Bound states of a network with ten attractive vertices and one lead

The wires are AB, AD, CE, DF, DG, GH, GJ of length 1; EF, HK, KL of length 2; AC, GI, IL of length 3. A half-infinite lead starts at I. A continuous ψ has the energy ∫ψ′² + Σαψ(vertex)², with α = −1 at B, C, D, E, F, H, I, J, K and L; α = 0 at A and G. Count the levels λ = −κ² below the continuum, and bound them.

Bounds on λ and κ are rounded outwards (lower ones down, upper ones up), and for the supersolution κ coth κℓ is rounded down and κ/sinh κℓ up. Percentages and factors come from the printed bounds, and are rounded up.

For given vertex values, named after the vertices, the least energy is approached with ψ linear on the wires and nearly constant on the leads:

7A²/3 + C²/3 + 2D² + E²/2 + F²/2 + 10G²/3 + H²/2 − I²/3 − L²/6 − 2AB − 2AC/3 − 2AD − 2CE − 2DF − 2DG − EF − 2GH − 2GI/3 − 2GJ − HK − 2IL/3 − KL
= (1/3)(C − A − 3E)² − (5/2)(E + 2A/5 + F/5)² + (3/5)(F + A/3 − 5D/3)² + (7/3)(A − 3B/7 − 2D/7)² − (3/7)(B + 2D/3)² + (1/3)(D − 3G)² + (1/2)(H − 2G − K)² − (1/3)(I + G + L)² − (1/2)(K + 2G + L)² + (2/3)(L + 2G)² − 2(G + J/2)² + (1/2)J².

With five negative squares, there are exactly five negative levels.

Cutting every wire at its midpoint lowers all levels, and forcing ψ = 0 at a vertex's neighbours raises the lowest. Either way, each attractive vertex is left at the centre of a star, whose κ solves one equation.

vertex | cut star | pinned star
B, J | κ[tanh(κ/2)] = 1, κ ≤ 1.544 | unbound: Σ1/ℓ = 1 ≥ 1
C | κ[tanh(κ/2) + tanh(3κ/2)] = 1, κ ≤ 0.816 | unbound: Σ1/ℓ = 4/3 ≥ 1
D | κ[3 tanh(κ/2)] = 1, κ ≤ 0.84 | unbound: Σ1/ℓ = 3 ≥ 1
E, F, H | κ[tanh(κ/2) + tanh(κ)] = 1, κ ≤ 0.888 | unbound: Σ1/ℓ = 3/2 ≥ 1
I | κ[1 + 2 tanh(3κ/2)] = 1, κ ≤ 0.457 | κ[1 + 2 coth(3κ)] = 1, κ ≥ 0.23
K | κ[2 tanh(κ)] = 1, κ ≤ 0.772 | unbound: Σ1/ℓ = 1 ≥ 1
L | κ[tanh(κ) + tanh(3κ/2)] = 1, κ ≤ 0.714 | κ[coth(2κ) + coth(3κ)] = 1, κ ≥ 0.323

So −2.39 ≤ λ₁ ≤ −0.104.

For given vertex values, the least energy plus κ²∫ψ² is a quadratic form. Its matrix Q has the diagonal α + κ×(leads) + Σκ coth κℓ and the off-diagonals −κ/sinh κℓ. At κ = 0.93, (κ coth κℓ, κ/sinh κℓ) is (1.272, 0.870) for ℓ = 1; (0.976, 0.297) for ℓ = 2; (0.937, 0.115) for ℓ = 3. Rounded down and applied to (18, 58, 9, 12, 9, 11, 9, 7, 1, 29, 3, 2), Q gives

A: 3.481×18 − 0.870×(58 + 12) − 0.115×9 = 0.723
B: 0.272×58 − 0.870×18 = 0.116
C: 1.209×9 − 0.115×18 − 0.870×9 = 0.981
D: 2.816×12 − 0.870×(18 + 11 + 9) = 0.732
E: 1.248×9 − 0.870×9 − 0.297×11 = 0.135
F: 1.248×11 − 0.870×12 − 0.297×9 = 0.615
G: 4.753×9 − 0.870×(12 + 7 + 29) − 0.115×1 = 0.902
H: 1.248×7 − 0.870×9 − 0.297×3 = 0.015
I: 1.804×1 − 0.115×(9 + 2) = 0.539
J: 0.272×29 − 0.870×9 = 0.058
K: 0.952×3 − 0.297×(7 + 2) = 0.183
L: 0.913×2 − 0.115×1 − 0.297×3 = 0.82

Such a positive vector with no negative row (a supersolution) makes Q positive semidefinite, so λ₁ ≥ −0.8649. In general Q has one negative pivot for each level below −κ². Take the pivots from A to L.

At κ = 0.918 they are 3.46, 0.046, 1.17, 1.51, 0.571, 0.483, 3.58, 1.02, 1.76, 0.0087, 0.390, 0.624, and at 0.917 the negative one is K's −0.72, so −0.8428 ≤ λ₁ ≤ −0.8408.
At κ = 0.841 they are 3.30, −0.015, 1.16, 6.00, 0.413, 0.828, 4.38, 0.945, 1.54, 0.0083, 0.221, 0.196, and at 0.84 the negative ones are B's −0.016 and L's −0.14, so −0.7073 ≤ λ₂ ≤ −0.7056.
At κ = 0.749 they are 3.13, −0.086, 0.964, 3.09, 0.142, −0.0073, 9.86, 0.924, 1.28, 0.088, 0.509, 0.328, and at 0.748 the negative ones are B's −0.087, F's −0.027 and K's −0.44, so −0.5611 ≤ λ₃ ≤ −0.5595.
At κ = 0.645 they are 2.94, −0.161, 0.818, 2.65, −0.182, 1.28, 3.64, 0.646, 0.976, −0.198, 0.378, 0.0039, and at 0.644 the negative ones are B's −0.16, E's −0.19, J's −0.20 and L's −0.00052, so −0.4161 ≤ λ₄ ≤ −0.4147.
At κ = 0.288 they are 2.47, −0.367, 0.443, 2.11, −1.62, 0.254, 2.19, 0.137, −0.056, 3.85, −0.259, 0.014, and at 0.287 the negative ones are B's −0.37, E's −1.6, I's −0.060, K's −0.26 and L's −0.0069, so −0.08295 ≤ λ₅ ≤ −0.08236.

Against those upper bounds, κ² of the deepest cut stars overstates the binding energies by at most a factor of 2.9, a factor of 3.4, 41%, 91% and a factor of 9.6, and the supersolution, with κ set just above the numerical ground state's, overstates the first by at most 2.9%.

With R the inverse of the zero-energy form's matrix, changing one α by −1/Rᵥᵥ makes that form singular, and a level passes through zero.

vertex | α | Rᵥᵥ | the count becomes
A | 0 | 0 | 5 for every α
B | −1 | −1 | 4 for α ≥ 0
C | −1 | 3 | 6 for α < −4/3
D | −1 | 3 | 6 for α < −4/3
E | −1 | 0 | 5 for every α
F | −1 | 10 | 6 for α < −11/10 ≈ −1.10
G | 0 | 0 | 5 for every α
H | −1 | 3/2 | 6 for α < −5/3
I | −1 | −3/2 | 4 for α ≥ −1/3
J | −1 | 2 | 6 for α < −3/2
K | −1 | −1/2 | 4 for α ≥ 1
L | −1 | 3/2 | 6 for α < −5/3